Free energy of the Ising antiferromagnet in a field on the kagome lattice

The infinite kagome lattice has sites A, B and C in each cell (x,y). The bonds are A–B, A–B(−1,0), A–C, A–C(0,−1), B–C, B–C(1,−1) and their translates, where a bare letter means cell 0. Each site has a spin + or −, and δᵢⱼ is 1 for equal spins and 0 otherwise, while uᵢ is 1 for + and 0 for −. The Boltzmann weight has a factor (1/3)^δᵢⱼ for each bond and 5^uᵢ for each site. Up to a shift of the energy's zero, that is H = −ΣJσᵢσⱼ − hΣσᵢ with βJ = −0.549 and βh = 0.805. Z sums these weights on a box of N sites with free boundaries. Bound p = lim (ln Z)/N, which is −βf per site.

Bounds are rounded outwards (lower ones down, upper ones up). Gaps and percentages come from the printed numbers.

Give the states +, − independent probabilities (7/9, 2/9) on A and B; (3/10, 7/10) on C. By Gibbs–Bogoliubov, p is at least any state's entropy plus its mean log weight, here 0.5568 + 0.9547 ln(1/3) + 0.6185 ln 5, so p ≥ 0.5033.

Order the sites by y, then x, then letter, and write the weight as a product of one factor W per site, which depends on that site and on a few earlier ones, its shield. Summing over the last site turns its W into a number R(shield), and so on backwards, so each site multiplies Z by between min R and max R. Moving a positive factor from some sites in one W to their translates in another leaves p unchanged, and can make R more even. Each site is numbered 0, and its shield 1, 2, … is the first k of its list.
A: B(−1,0), C(0,−1), C(1,−1), C(−1,0), C(2,−1), C(−2,0), C(3,−1), C(−3,0), C(4,−1), C(−4,0)
B: A, C(1,−1), C(2,−1), C(−1,0), C(3,−1), C(−2,0), C(4,−1), C(−3,0), C(5,−1), C(−4,0)
C: B, A, C(−1,0), C(2,−1), C(−2,0), C(1,−1), C(3,−1), C(−3,0), C(4,−1), C(−4,0)

With nothing moved, only the sites that interact with site 0 matter.
A: W = (1/3)^(δ₀₁ + δ₀₂) · 5^u₀, so R(++) = 5/9 + 1 = 14/9, R(+−) = R(−+) = 5/3 + 1/3 = 2, R(−−) = 5 + 1/9 = 46/9.
B: W = (1/3)^(δ₀₁ + δ₀₂) · 5^u₀, so R(++) = 5/9 + 1 = 14/9, R(+−) = R(−+) = 5/3 + 1/3 = 2, R(−−) = 5 + 1/9 = 46/9.
C: W = (1/3)^(δ₀₁ + δ₀₂) · 5^u₀, so R(++) = 5/9 + 1 = 14/9, R(+−) = R(−+) = 5/3 + 1/3 = 2, R(−−) = 5 + 1/9 = 46/9.
Hence 14/9 × 14/9 × 14/9 ≤ e^(3p) ≤ 46/9 × 46/9 × 46/9, and 0.441 ≤ p ≤ 1.632.

At k = 2, move factors from 1,2 of A to 0,2 of B; 1,2 of C to 0,1 of B; 1 of A to 0 of B; 2 of A to 0 of C; 2 of C to 0 of A and 1 of C to 0 of B.
A: W = (1/3)^(δ₀₁ + δ₀₂) · 5^u₀ · (2/3)^δ₁₂ · (11/7)^(−u₀ + u₁ + u₂), so R(++) = 0.582 + 1.646 = 2.228, R(+−) = R(−+) = 1.66667 + 0.52381 ≈ 2.190, R(−−) = 2.121 + 0.074 = 2.195.
B: W = (1/3)^(δ₀₁ + δ₀₂) · 5^u₀ · (3/2)^(δ₀₁ + δ₀₂) · (7/11)^(2u₀), so R(++) = 245/484 + 1 = 729/484, R(+−) = R(−+) = 245/242 + 1/2 = 183/121, R(−−) = 245/121 + 1/4 = 1101/484.
C: W = (1/3)^(δ₀₁ + δ₀₂) · 5^u₀ · (2/3)^δ₁₂ · (7/11)^(u₀ − u₁ − u₂), so R(++) = 0.582 + 1.646 = 2.228, R(+−) = R(−+) = 1.66667 + 0.52381 ≈ 2.190, R(−−) = 2.121 + 0.074 = 2.195.
Hence, rounding outwards, 2.190 × 729/484 × 2.190 ≤ e^(3p) ≤ 2.229 × 1101/484 × 2.229, and 0.659 ≤ p ≤ 0.809.

Next, arbitrary moved factors are optimized for each side separately, the lower one by a local search. The upper bound is then the Markov entropy decomposition, which replaces the entropy per site by that of a site given its shield. Gaps are relative to Δ = p − 0.3993, the gain over uniformly random states, which is 0.285 at the midpoint of the best bounds.
k | shield states | p ≥ | p ≤ | gap/Δ | time
2 | 12 | 0.664 | 0.712 | 17% | 0.1 s
3 | 24 | 0.6790 | 0.6888 | 3.4% | 0.1 s
4 | 48 | 0.6817 | 0.6878 | 2.1% | 0.2 s
5 | 96 | 0.6832 | 0.6860 | 0.98% | 0.2 s
6 | 192 | 0.68444 | 0.68519 | 0.26% | 0.4 s
7 | 384 | 0.68465 | 0.68490 | 0.088% | 0.7 s
8 | 768 | 0.684740 | 0.684841 | 0.035% | 2 s
9 | 1,536 | 0.684769 | 0.684801 | 0.011% | 10 s
10 | 3,072 | 0.684780 | 0.684794 | 0.0049% | 61 s

Adding C(1,−1) for A, C(2,−1) for B and C(−1,0) for C at k = 3 divides the gap by 4.9, while adding C(−1,0) for A, C(−1,0) for B and C(2,−1) for C at k = 4 removes 38% of it. The Bethe approximation, 0.7528, lies 24% of Δ above the best upper bound. At k = 7, the upper bound is 1.632 with nothing moved, 0.9480 with one-site factors, 0.68809 with pairs, 0.68501 with triples and 0.68490 with four-site factors, as with all factors.

The local distribution that attains the k = 10 upper bound has, uncertified, ⟨δᵢⱼ⟩ = 0.382 and ⟨uᵢ⟩ = 0.606, against 0.477 and 0.619 in the product state. With the weight 5^(uᵢ) changed to w^(uᵢ), w = 500/101 gives p ≤ 0.678768 and w = 101/20 gives p ≤ 0.690826. As p is convex in ln w, with slope ⟨uᵢ⟩, chords to p ≥ 0.684780 prove 0.6042 ≤ ⟨uᵢ⟩ ≤ 0.6077, averaged over sites.